A local average in the hard-core lattice gas on the diamond lattice

The infinite diamond lattice has sites A and B in each cell (x,y,z). The bonds are A–B, A–B(−1,0,0), A–B(0,−1,0), A–B(0,0,−1) and their translates, where a bare letter means cell 0. Each site holds n = 0 or 1 particles. The Boltzmann weight has a factor (1 − nᵢnⱼ) for each bond and (2/3)^nᵢ for each site. Bound ⟨nᵢ⟩ on site A, averaged over the lattice's symmetries, in any periodic Gibbs state.

Bounds are rounded outwards (lower ones down, upper ones up), and the gaps between them come from the printed numbers.

Averaging over lattice symmetries keeps a state Gibbs. In a Gibbs state any finite set of free sites has Boltzmann probabilities given its boundary (the Dobrushin–Lanford–Ruelle equations), but the boundary's distribution is unknown. So any quantity's average lies between its least and greatest conditional mean, and terms that average to zero by symmetry may be added to it first. The tables give these conditional means, with one boundary state for each distinct row of means, and in each ⟨X⟩ is the wanted average. Boundary states that break an exclusion, or leave the free sites no allowed state, cannot occur and are left out.

Let site 0 = A be free, with the boundary 1 = B, 2 = B(−1,0,0), 3 = B(0,−1,0), 4 = B(0,0,−1). Take X = n₀ and Y = (n₁ + n₂ + n₃ + n₄)/4. By symmetry ⟨X⟩ = ⟨Y⟩.
boundary | odds 0:1 | X | Y | X − (8/13)(X − Y) | X − (2/7)(X − Y)
0000 | 3:2 | 2/5 | 0 | 2/13 | 2/7
0001 | 1:0 | 0 | 1/4 | 2/13 | 0.071
0011 | 1:0 | 0 | 1/2 | 0.308 | 0.143
0111 | 1:0 | 0 | 3/4 | 0.462 | 0.214
1111 | 1:0 | 0 | 1 | 0.615 | 2/7
X − (8/13)(X − Y) is least at 0000 and 0001, so ⟨X⟩ ≥ 2/13. X − (2/7)(X − Y) is greatest at 0000 and 1111, so ⟨X⟩ ≤ 2/7.

Let sites 0 = B(−1,0,0) and 1 = A be free, with the boundary 2 = A(−1,0,0), 3 = A(−1,1,0), 4 = A(−1,0,1), 5 = B, 6 = B(0,−1,0), 7 = B(0,0,−1). Take X = (n₀ + n₁)/2, Y = (n₂ + n₃ + n₄ + n₅ + n₆ + n₇)/6, V = (n₀n₅ + n₀n₆ + n₀n₇ + n₁n₂ + n₁n₃ + n₁n₄)/6 and W = (n₂n₃ + n₂n₄ + n₃n₄ + n₅n₆ + n₅n₇ + n₆n₇)/6. By symmetry ⟨X⟩ = ⟨Y⟩ and ⟨V⟩ = ⟨W⟩.
boundary | odds 00:01:10 | X | Y | V | W | X − (6/13)(X − Y) + (4/13)(V − W) | X − (4/17)(X − Y) + (2/5)(V − W)
000000 | 3:2:2 | 2/7 | 0 | 0 | 0 | 2/13 | 0.218
000001 | 3:0:2 | 1/5 | 1/6 | 1/15 | 0 | 0.205 | 93/425
000011 | 3:0:2 | 1/5 | 1/3 | 2/15 | 1/6 | 0.251 | 0.218
000111 | 3:0:2 | 1/5 | 1/2 | 1/5 | 1/2 | 0.246 | 0.151
001001 | 1:0:0 | 0 | 1/3 | 0 | 0 | 2/13 | 0.078
001011 | 1:0:0 | 0 | 1/2 | 0 | 1/6 | 0.179 | 0.051
001111 | 1:0:0 | 0 | 2/3 | 0 | 1/2 | 2/13 | −0.043
011011 | 1:0:0 | 0 | 2/3 | 0 | 1/3 | 0.205 | 0.024
011111 | 1:0:0 | 0 | 5/6 | 0 | 2/3 | 0.179 | −0.071
111111 | 1:0:0 | 0 | 1 | 0 | 1 | 2/13 | −0.165
X − (6/13)(X − Y) + (4/13)(V − W) is least at 000000, 001001 and two other rows, so ⟨X⟩ ≥ 2/13. X − (4/17)(X − Y) + (2/5)(V − W) is greatest at 000001, so ⟨X⟩ ≤ 93/425.

Using every such identity gives a linear program for the boundary states' probabilities. Each row below adds one set of free sites, which replaces any that it contains. Gaps are relative to |⟨nᵢ⟩|, which is 0.192 at the last row's midpoint.
region added | unknowns | ⟨nᵢ⟩ ≥ | ⟨nᵢ⟩ ≤ | gap | time
each single site | 5 | 0.153 | 0.286 | 69% | 0.01 s
B(−1,0,0), A | 13 | 0.153 | 0.214 | 32% | 0.02 s
B(0,−1,0), A(1,−1,0), A | 84 | 0.177 | 0.214 | 19% | 0.07 s
B(0,0,−1), A(1,0,−1), A(0,1,−1), A | 208 | 0.183 | 0.214 | 16% | 0.2 s
B(0,0,−1), A(1,0,−1), B(0,−1,0), A(1,−1,0), A | 1,296 | 0.184 | 0.200 | 8.3% | 10 s
B(1,−1,−1), B(0,0,−1), A(1,0,−1), B(0,−1,0), A(1,−1,0), A | 638 | 0.184 | 0.200 | 8.3% | 2 s

In row 4, the range is [0.000, 0.401] from one region and its own symmetries alone, [0.168, 0.214] with identities between single sites and [0.179, 0.214] with those between pairs. The largest shifts, in total variation, that each neighbour alone can cause in a site's distribution sum to as much as 4×2/5 = 1.60, so Dobrushin's criterion does not apply. With the weight (2/3)^(nᵢ) changed to w^(nᵢ), row 4 gives [0.139, 0.149] at w = 1/3, [0.165, 0.185] at w = 1/2, [0.193, 0.234] at w = 4/5 and [0.198, 0.244] at w = 7/8.